LiHe₃⁸⁺ as a square: a lower bound from the local energy of a combination of Slater functions

An electron moves around these fixed nuclei, with positions (x, y, z) in bohr:
  1: charge 3 at (0.188, 0.188, 0)
  2: charge 2 at (−0.412, 0.188, 0)
  3: charge 2 at (−0.412, −0.412, 0)
  4: charge 2 at (0.188, −0.412, 0)
E is the ground-state energy. In atomic units, without the constant repulsion between the nuclei, H = −∇²/2 + V, where V is the sum over the nuclei of −(charge)/(distance from the nucleus). Write Δ for ∇².
A variational calculation with many Gaussians gives E ≈ −14.50 (computed). The task is to prove a lower bound without a basis set.

Terms that are alike share a coefficient, and are written as sums:
  Σ is over all the nuclei
  Σ_B is over nuclei 2 and 4
  Σ_K is over the pairs (1, 2) and (1, 4), 0.60 apart
  Σ_L is over the pairs (2, 3) and (4, 3), 0.60 apart
  Σ_M is over the pair (1, 3), 0.85 apart
  Σ_N is over the pair (2, 4), 0.85 apart
  Σ_T is over the triples (1, 2, 3) and (1, 4, 3)
Inside a sum, a, b and d are the electron's distances from the first, second and third nucleus. So |∇a| = 1 and Δa = 2/a, and c = ∇a·∇b is the cosine of the angle between the directions to the two nuclei. Also r² = x² + y² + z².

For a positive function P, which may have cusps but no kink across a surface, the local energy of φ = P is
  W = Hφ/φ = V − ΔP/(2P).
For any state ψ, integration by parts gives ⟨ψ|H − W|ψ⟩ = ∫|∇ψ − ψ∇φ/φ|²/2 ≥ 0, so E ≥ inf W (Barta's inequality). If P is a linear combination of fixed functions, W ≥ a given bound is one linear constraint on the coefficients for each point, so the best bound comes from linear programs, and needs no integrals. Only a few constraints are active. Adding a multiple of f to P changes W at the rate ((V − W)f − Δf/2)/P. The sum of these rates, weighted by the active constraints' Lagrange multipliers, is the rate at which the best bound starts to change, so it gives the coefficient's sign. The exception is an f that outgrows P far away, as a negative coefficient would then make P negative. Limits are for ε → 0⁺. Where W diverges, the constraint is that its leading coefficient is not negative, and the rates are those of that coefficient. The rates use the printed coefficients. Multipliers and optimized values are only computed. The multipliers add up to 1, apart from those where W diverges, and negligible ones are left out. “Proved” means that P > 0 and W ≥ the bound were verified for all configurations by interval arithmetic on boxes, with 1/r as a coordinate far away, and with each pole bounded through its coefficient. Proved bounds are rounded down, and the gaps and their percentages come from the bounds and E as printed.

Far away, W tends to −k²/2 if P falls off as exp(−kr), so the bound can only approach E if k ≤ √(−2E) ≈ 5.39. Start with equal orbitals on all the nuclei, P = Σ(exp(−5.1a)). At a nucleus, W has a pole with coefficient 5.1/P minus the charge. For one nucleus of each kind:
  nucleus 1: P ≈ 1.107, coefficient 1.607
  nucleus 2: P ≈ 1.107, coefficient 2.607
  nucleus 3: P ≈ 1.107, coefficient 2.607
No pole is negative, and E ≥ −22.4 is proved, which leaves a gap of 7.9 to the computed E. W is lowest at (−0.07, −0.07, 0), 0.36 from nucleus 1, which is constraint (1).

Each new term comes from a scan of simple ones, with exponents and constants sized from the variational calculation. Every candidate in turn is added, with all the coefficients roughly optimized, and is set aside if that fails or makes them very large. One of the rest is picked by how close its bound comes to the computed E, with a penalty for a long formula. The other candidates shown are sampled afterwards, favouring those that gain, but leaving out any that beat it or nearly tie. Pairs of the candidates shown are tried too, though some may be skipped. A pair is kept only if it looks clearly better than those tried that include the term picked and have no tiny coefficient. The search also tries dropping a term that it added earlier. These tries are reported only when they are adopted.

Round 1. About 140 candidates are tried for a term βf, including these:
  f = Σ_T(exp(−1.7a − 1.7b − 1.7d)).
  f = r² exp(−5.1√(0.2 + r²)), Δf = (6 + 26.01r⁴/(0.2 + r²) + 5.1r⁴/((0.2 + r²)√(0.2 + r²)) − 35.7r²/√(0.2 + r²)) exp(−5.1√(0.2 + r²)). It outgrows P far away, so β ≥ 0.
  f = Σ_L(exp(−5.1a)/(1 + b)), Δf = Σ_L((−10.2/(a(1 + b)) + 26.01/(1 + b) − 2/(b(1 + b)²) + 10.2c/(1 + b)² + 2/(1 + b)³) exp(−5.1a)).
  f = Σ_L(exp(−4.08a − 1.02b)), Δf = Σ_L((−8.16/a − 2.04/b + 1.0404(17 + 8c)) exp(−4.08a − 1.02b)).
With all the coefficients optimized again:
  f | rate at (1) | best β | bound
  Σ_T(exp(−1.7a − 1.7b − 1.7d)) | 5.6 | 4.0 | −16.9
  r² exp(−5.1√(0.2 + r²)) | −0.54 | no gain (meaning under about 1% of what is left to gain)
  Σ_L(exp(−5.1a)/(1 + b)) | 0.0058 | no gain
  Σ_L(exp(−4.08a − 1.02b)) | 1.3 | 0.75 | −21.9
Keep Σ_T(exp(−1.7a − 1.7b − 1.7d)), so that P = Σ(exp(−5.1a)) + β Σ_T(exp(−1.7a − 1.7b − 1.7d)).
With β = 4, E ≥ −17 is proved, which leaves a gap of 2.5.
At the optimum, the active constraint is:
  (1) (0.02, 0.41, 0), 0.28 from nucleus 1: multiplier 1

Round 2. About 140 candidates are tried for a term γf, including these:
  f = Σ_K(a exp(−5.1b)), Δf = Σ_K((2/a − 10.2a/b + 26.01a − 10.2c) exp(−5.1b)). It outgrows P far away, so γ ≥ 0.
  f = Σ_N(b exp(−5.1a) + a exp(−5.1b)), Δf = Σ_N((2/b − 10.2b/a + 26.01b − 10.2c) exp(−5.1a) + (2/a − 10.2a/b + 26.01a − 10.2c) exp(−5.1b)). It outgrows P far away, so γ ≥ 0.
  f = Σ_B(exp(−5.1a)), Δf = Σ_B((26.01 − 10.2/a) exp(−5.1a)).
  f = Σ_K(exp(−1.02a − 4.08b)), Δf = Σ_K((−2.04/a − 8.16/b + 1.0404(17 + 8c)) exp(−1.02a − 4.08b)).
  f = Σ_K(exp(−4.08a − 1.02b)), Δf = Σ_K((−8.16/a − 2.04/b + 1.0404(17 + 8c)) exp(−4.08a − 1.02b)).
  f = Σ_M(exp(−5.1a)/(1 + b)), Δf = Σ_M((−10.2/(a(1 + b)) + 26.01/(1 + b) − 2/(b(1 + b)²) + 10.2c/(1 + b)² + 2/(1 + b)³) exp(−5.1a)).
  f = Σ_L(exp(−4.08a − 1.02b)).
With all the coefficients optimized again:
  f | rate at (1) | best γ | bound
  Σ_K(a exp(−5.1b)) | −0.74 | no gain
  Σ_N(b exp(−5.1a) + a exp(−5.1b)) | −0.59 | no gain
  Σ_B(exp(−5.1a)) | −0.79 | −0.81 | −16.36
  Σ_K(exp(−1.02a − 4.08b)) | −0.022 | no gain
  Σ_K(exp(−4.08a − 1.02b)) | 1.9 | 3.8 | −15.77
  Σ_M(exp(−5.1a)/(1 + b)) | 0.35 | 3.6 | −16.71
  Σ_L(exp(−4.08a − 1.02b)) | −0.56 | −1.0 | −16.42
Keep Σ_K(exp(−4.08a − 1.02b)), so that P = Σ(exp(−5.1a)) + β Σ_T(exp(−1.7a − 1.7b − 1.7d)) + γ Σ_K(exp(−4.08a − 1.02b)).
With γ = 4 and β = 10, E ≥ −15.79 is proved, which leaves a gap of 1.3.

Round 3. About 140 candidates are tried for a term δf, including these:
  f = Σ_N(exp(−2.55a − 2.55b)/(a + b)), Δf = Σ_N((−5.1/(a(a + b)) − 5.1/(b(a + b)) + 13.005(1 + c)/(a + b) − 2/(a(a + b)²) − 2/(b(a + b)²) + 10.2(1 + c)/(a + b)² + 4(1 + c)/(a + b)³) exp(−2.55a − 2.55b)).
  f = Σ_K((a² − b²) exp(−10a)), Δf = Σ_K((−60a + 20b²/a + 100a² − 100b² + 40bc) exp(−10a)).
  f = Σ_K(a² exp(−5.1b)), Δf = Σ_K((6 − 10.2a²/b + 26.01a² − 20.4ac) exp(−5.1b)). It outgrows P far away, so δ ≥ 0.
  f = Σ_K((b² − a²) exp(−10b)), Δf = Σ_K((20a²/b − 60b − 100a² + 40ac + 100b²) exp(−10b)).
  f = Σ_T((a + b + d) exp(−1.7a − 1.7b − 1.7d)). It outgrows P far away, so δ ≥ 0.
With all the coefficients optimized again:
  f | best δ | bound
  Σ_N(exp(−2.55a − 2.55b)/(a + b)) | −1.9 | −15.63
  Σ_K((a² − b²) exp(−10a)) | 0.61 | −15.73
  Σ_K(a² exp(−5.1b)) | no gain
  Σ_K((b² − a²) exp(−10b)) | 0.44 | −15.73
  Σ_T((a + b + d) exp(−1.7a − 1.7b − 1.7d)) | 2.2 | −15.24
Keep Σ_T((a + b + d) exp(−1.7a − 1.7b − 1.7d)), so that P = Σ(exp(−5.1a)) + β Σ_T(exp(−1.7a − 1.7b − 1.7d)) + γ Σ_K(exp(−4.08a − 1.02b)) + δ Σ_T((a + b + d) exp(−1.7a − 1.7b − 1.7d)).
With δ = 2.2, γ = 3 and β = 6, E ≥ −15.26 is proved, which leaves a gap of 0.76.
At the optimum, the active constraints are:
  (1) (0.43, 0.43, 0), 0.34 from nucleus 1: multiplier 0.51
  (2) (−0.23, 0.19, 0.14), 0.23 from nucleus 2: multiplier 0.49

Round 4. So far k = 5.1. Try other values in P = Σ(exp(−ka)) + β Σ_T(exp(−ka/3 − kb/3 − kd/3)) + γ Σ_K(exp(−0.8ka − 0.2kb)) + δ Σ_T((a + b + d) exp(−ka/3 − kb/3 − kd/3)), with k/3 rounded up to two digits, optimizing the coefficients for each:
  k = 3.8: −17.49
  k = 4.3: −15.03
  k = 4.6: −15.08
  k = 5: −15.17
  k = 5.1: −15.24
  k = 5.3: −15.57
Keep k = 4.3, so that P = Σ(exp(−4.3a)) + β Σ_T(exp(−1.5a − 1.5b − 1.5d)) + γ Σ_K(exp(−3.44a − 0.86b)) + δ Σ_T((a + b + d) exp(−1.5a − 1.5b − 1.5d)).
With δ = −0.9, γ = 2 and β = 6.6, E ≥ −15.04 is proved, which leaves a gap of 0.54.

Round 5. About 130 candidates are tried for a term ηf, including these:
  f = Σ_M(exp(−2.15a − 2.15b)/(a + b)), Δf = Σ_M((−4.3/(a(a + b)) − 4.3/(b(a + b)) + 9.245(1 + c)/(a + b) − 2/(a(a + b)²) − 2/(b(a + b)²) + 8.6(1 + c)/(a + b)² + 4(1 + c)/(a + b)³) exp(−2.15a − 2.15b)).
  f = Σ_N(exp(−7.5a − 7.5b)), Δf = Σ_N((−15/a − 15/b + 112.5(1 + c)) exp(−7.5a − 7.5b)).
  f = Σ_M(exp(−5a − 5b)), Δf = Σ_M((−10/a − 10/b + 50 + 50c) exp(−5a − 5b)).
  f = Σ_L((a² − b²) exp(−15a)), Δf = Σ_L((−90a + 30b²/a + 225a² − 225b² + 60bc) exp(−15a)).
  f = Σ_K(ab exp(−2.15a − 2.15b)), Δf = Σ_K((2a/b + 2b/a − 4.3a(2 + c) − 4.3b(2 + c) + 2c + 9.245ab(1 + c)) exp(−2.15a − 2.15b)). It outgrows P far away, so η ≥ 0.
With all the coefficients optimized again:
  f | best η | bound
  Σ_M(exp(−2.15a − 2.15b)/(a + b)) | −1.3 | −14.89
  Σ_N(exp(−7.5a − 7.5b)) | −12 | −14.98
  Σ_M(exp(−5a − 5b)) | −6.7 | −14.91
  Σ_L((a² − b²) exp(−15a)) | 0.13 | −15.00
  Σ_K(ab exp(−2.15a − 2.15b)) | no gain
Keep Σ_M(exp(−2.15a − 2.15b)/(a + b)), so that P = Σ(exp(−4.3a)) + β Σ_T(exp(−1.5a − 1.5b − 1.5d)) + γ Σ_K(exp(−3.44a − 0.86b)) + δ Σ_T((a + b + d) exp(−1.5a − 1.5b − 1.5d)) + η Σ_M(exp(−2.15a − 2.15b)/(a + b)).
With η = −1.3, δ = −1.07, γ = 2.61 and β = 8.15, E ≥ −14.9 is proved, which leaves a gap of 0.40.
At the optimum, the active constraints are:
  (1) (−0.04, −0.04, 0.23), 0.40 from nucleus 1: multiplier 0.479
  (2) (0.34, −0.26, 0), 0.21 from nucleus 4: multiplier 0.45
  (3) (0.23, 0.23, 0), 0.059 from nucleus 1: multiplier 0.07
  (4) (−2.3, −2.3, 5.6), 6.2 from nucleus 3: multiplier 0.001

Round 6. About 130 candidates are tried for a term ζf, including these:
  f = Σ_L(exp(−2.15a − 2.15b)), Δf = Σ_L((−4.3/a − 4.3/b + 9.245(1 + c)) exp(−2.15a − 2.15b)).
  f = Σ_M((a + b)² exp(−2.15a − 2.15b)), Δf = Σ_M((4(a + b)/a − 4.3(a + b)²/a + 4(a + b)/b − 4.3(a + b)²/b + 4(1 + c) − 17.2(1 + c)(a + b) + 9.245(1 + c)(a + b)²) exp(−2.15a − 2.15b)). It outgrows P far away, so ζ ≥ 0.
  f = Σ_L(exp(−2.15a − 2.15b)/(a + b)), Δf = Σ_L((−4.3/(a(a + b)) − 4.3/(b(a + b)) + 9.245(1 + c)/(a + b) − 2/(a(a + b)²) − 2/(b(a + b)²) + 8.6(1 + c)/(a + b)² + 4(1 + c)/(a + b)³) exp(−2.15a − 2.15b)).
  f = Σ_K(ab exp(−2.15a − 2.15b)). It outgrows P far away, so ζ ≥ 0.
With all the coefficients optimized again:
  f | rates at (1), (2), (3), (4) | weighted sum | best ζ | bound
  Σ_L(exp(−2.15a − 2.15b)) | −0.19, −0.19, −0.76, 37 | −0.19 | −0.37 | −14.82
  Σ_M((a + b)² exp(−2.15a − 2.15b)) | −0.13, −0.13, −1.0, 2500 | 2.3 | 0.039 | −14.85
  Σ_L(exp(−2.15a − 2.15b)/(a + b)) | −0.49, −0.51, −0.54, 2.5 | −0.50 | −0.15 | −14.81
  Σ_K(ab exp(−2.15a − 2.15b)) | 0.0041, −0.10, −0.97, 820 | 0.71 | 0.12 | −14.86
Keep Σ_L(exp(−2.15a − 2.15b)/(a + b)), so that P = Σ(exp(−4.3a)) + β Σ_T(exp(−1.5a − 1.5b − 1.5d)) + γ Σ_K(exp(−3.44a − 0.86b)) + δ Σ_T((a + b + d) exp(−1.5a − 1.5b − 1.5d)) + η Σ_M(exp(−2.15a − 2.15b)/(a + b)) + ζ Σ_L(exp(−2.15a − 2.15b)/(a + b)).
With ζ = −0.15, η = −1.3, δ = −1.06, γ = 2.6 and β = 8.1, E ≥ −14.83 is proved, which leaves a gap of 0.33.

In all, P = Σ(exp(−4.3a)) + 8.1 Σ_T(exp(−1.5a − 1.5b − 1.5d)) + 2.6 Σ_K(exp(−3.44a − 0.86b)) − 1.06 Σ_T((a + b + d) exp(−1.5a − 1.5b − 1.5d)) − 1.3 Σ_M(exp(−2.15a − 2.15b)/(a + b)) − 0.15 Σ_L(exp(−2.15a − 2.15b)/(a + b))
gives E ≥ −14.83. The gap is 2.3% of the binding energy, −E.